Anticommuting sets for a compass model on an infinite decorated chain of three sites per cell

Each site has a spin ½ with Pauli matrices X, Y, Z, and a string is a product of these. H is the sum of h over all shifts of the site numbers by multiples of 3. Enclose the ground-state energy per cell, e₀, for
  (a) h = Y₁Y₃ + Z₁Z₄ + X₁X₅ − 2Z₂Z₃ + 3X₂X₄
  (b) h = −Z₁Z₃ − Y₁Y₄ − X₁X₅ − Y₂Y₃ − X₂X₄
  (c) h = −2Z₁Z₃ − 2Y₁Y₄ − X₁X₅ − Y₂Y₃ − X₂X₄

Bounds are rounded outwards (lower ones down, upper ones up). Percentages come from the rounded numbers as printed.

(a) Giving each term its own lowest eigenvalue, e₀ ≥ −8. After averaging the state over shifts, a string and its shifts have the same mean. These terms anticommute:
  Y₁Y₃ with Z₁Z₄, X₁X₅, Z₂Z₃
  Z₁Z₄ with X₁X₅, X₂X₄, Y₄Y₆, X₄X₈
  X₁X₅ with Z₅Z₆
  Z₂Z₃ with X₂X₄
  X₂X₄ with Y₄Y₆, Z₄Z₇
A sum Σ aP of mutually anticommuting strings squares to Σ a², so it is at least −√(Σ a²). Splitting the terms into such groups,
  −2Z₂Z₃ + 3X₂X₄ ≥ −√(4 + 9) = −√13
  Y₁Y₃ + Z₁Z₄ + X₁X₅ ≥ −√(1 + 1 + 1) = −√3
and e₀ ≥ −√3 − √13 ≥ −5.3377.

Putting a = ⟨P⟩ gives Σ⟨P⟩² ≤ 1 on any such set. These inequalities can be added with weights, even where the sets overlap. The weighted sets
  7 × {Z₂Z₃, X₂X₄}
  3 × {Y₁Y₃, Z₁Z₄, X₁X₅}
  2 × {Z₁Z₄, X₂X₄, Y₄Y₆}
add up to 5⟨Y₁Y₃⟩² + 5⟨Z₁Z₄⟩² + 3⟨X₁X₅⟩² + 7⟨Z₂Z₃⟩² + 9⟨X₂X₄⟩² ≤ 12. By Cauchy–Schwarz, with each squared coupling divided by its coefficient in that sum,
  ⟨h⟩² ≤ 12·(1/5 + 1/5 + 1/3 + 4/7 + 9/9) = 968/35,
so e₀ ≥ −22√70/35 ≥ −5.2591.

For an upper bound, take the state (unnormalized, with Z = 1 on ↑), repeated every three sites:
  7|↑↑↑⟩ + (7 + 2i)|↑↑↓⟩ + (1 − 4i)|↑↓↑⟩ + (1 − 4i)|↑↓↓⟩ + (−4 − i)|↓↑↑⟩ + (−4 − i)|↓↑↓⟩ + (−1 + 7i)|↓↓↑⟩ + (−3 + 6i)|↓↓↓⟩ on sites 2, 3 and 4, with ⟨X₂⟩ = ⟨Y₃⟩ = ⟨X₂X₄⟩ = −228/265, ⟨X₄⟩ = 256/265, ⟨Y₄⟩ = 58/265, ⟨Z₄⟩ = 1/265, ⟨Z₂Z₃⟩ = 129/265
A term's mean is the product of its parts' means in the blocks. This gives ⟨h⟩ = (58/265)·(−228/265) + (1/265)·(1/265) + (256/265)·(−228/265) − 2·(129/265) + 3·(−228/265) ≤ −4.5741.

Hence −5.2591 ≤ e₀ ≤ −4.5741, a gap of 15% of the trial energy's depth below the spectrum's mean (at 0). A ring of 12 sites gives −4.793 (uncertified).

(b) Term by term, e₀ ≥ −5. These terms anticommute:
  Z₁Z₃ with Y₁Y₄, X₁X₅, Y₂Y₃
  Y₁Y₄ with X₁X₅, X₂X₄, Z₄Z₆, X₄X₈
  X₁X₅ with Y₅Y₆
  Y₂Y₃ with X₂X₄
  X₂X₄ with Z₄Z₆, Y₄Y₇
Grouping the terms,
  −Z₁Z₃ − Y₁Y₄ − X₁X₅ ≥ −√(1 + 1 + 1) = −√3
  −Y₂Y₃ − X₂X₄ ≥ −√(1 + 1) = −√2
and e₀ ≥ −√2 − √3 ≥ −3.1463.

The weighted sets
  5 × {Y₂Y₃, X₂X₄}
  6 × {Z₁Z₃, Y₁Y₄, X₁X₅}
  1 × {Y₁Y₄, X₂X₄, Z₄Z₆}
add up to 7⟨Z₁Z₃⟩² + 7⟨Y₁Y₄⟩² + 6⟨X₁X₅⟩² + 5⟨Y₂Y₃⟩² + 6⟨X₂X₄⟩² ≤ 12. By Cauchy–Schwarz,
  ⟨h⟩² ≤ 12·(1/7 + 1/7 + 1/6 + 1/5 + 1/6) = 344/35,
so e₀ ≥ −3.1351.

For an upper bound, take the state, repeated every three sites:
  2|↑↑↑⟩ − 3|↑↑↓⟩ − 4|↑↓↑⟩ + 2|↑↓↓⟩ − |↓↑↑⟩ + 5|↓↑↓⟩ + 3|↓↓↑⟩ − 4|↓↓↓⟩ on sites 1, 2 and 3, with ⟨X₁⟩ = ⟨X₂⟩ = −37/42, ⟨Y₁⟩ = 0, ⟨Z₁Z₃⟩ = ⟨Y₂Y₃⟩ = 19/42
This gives ⟨h⟩ = −19/42 − (−37/42)·(−37/42) − 19/42 − (−37/42)·(−37/42) = −2167/882 ≤ −2.4569.

Hence −3.1351 ≤ e₀ ≤ −2.4569, a gap of 28% of the trial energy's depth below the spectrum's mean (at 0). A ring of 12 sites gives −2.744.

(c) Term by term, e₀ ≥ −7. Grouping the terms,
  −2Z₁Z₃ − 2Y₁Y₄ − X₁X₅ ≥ −√(4 + 4 + 1) = −3
  −Y₂Y₃ − X₂X₄ ≥ −√(1 + 1) = −√2
and e₀ ≥ −3 − √2 ≥ −4.4143.

The weighted sets
  1 × {Z₁Z₃, Y₂Y₃}
  1 × {Y₂Y₃, X₂X₄}
  3 × {Z₁Z₃, Y₁Y₄, X₁X₅}
  2 × {Y₁Y₄, X₂X₄, Z₄Z₆}
add up to 6⟨Z₁Z₃⟩² + 5⟨Y₁Y₄⟩² + 3⟨X₁X₅⟩² + 2⟨Y₂Y₃⟩² + 3⟨X₂X₄⟩² ≤ 7. By Cauchy–Schwarz,
  ⟨h⟩² ≤ 7·(4/6 + 4/5 + 1/3 + 1/2 + 1/3) = 553/30,
so e₀ ≥ −4.2935.

For an upper bound, take these blocks side by side, repeated every three sites:
  6|↑↑⟩ + 4i|↑↓⟩ + (−1 − 4i)|↓↑⟩ + (6 − 2i)|↓↓⟩ on sites 1 and 3, with ⟨X₁⟩ = −28/109, ⟨Y₁⟩ = −96/109, ⟨Y₃⟩ = 100/109, ⟨Z₁Z₃⟩ = 43/109
  2|↑⟩ + (−1 + 2i)|↓⟩ on site 2, with ⟨X₂⟩ = −4/9, ⟨Y₂⟩ = 8/9
This gives ⟨h⟩ = −2·(43/109) − 2·(−96/109)·(−96/109) − (−28/109)·(−4/9) − (8/9)·(100/109) − (−4/9)·(−28/109) ≤ −3.3842.

Hence −4.2935 ≤ e₀ ≤ −3.3842, a gap of 27% of the trial energy's depth below the spectrum's mean (at 0). A ring of 12 sites gives −3.785.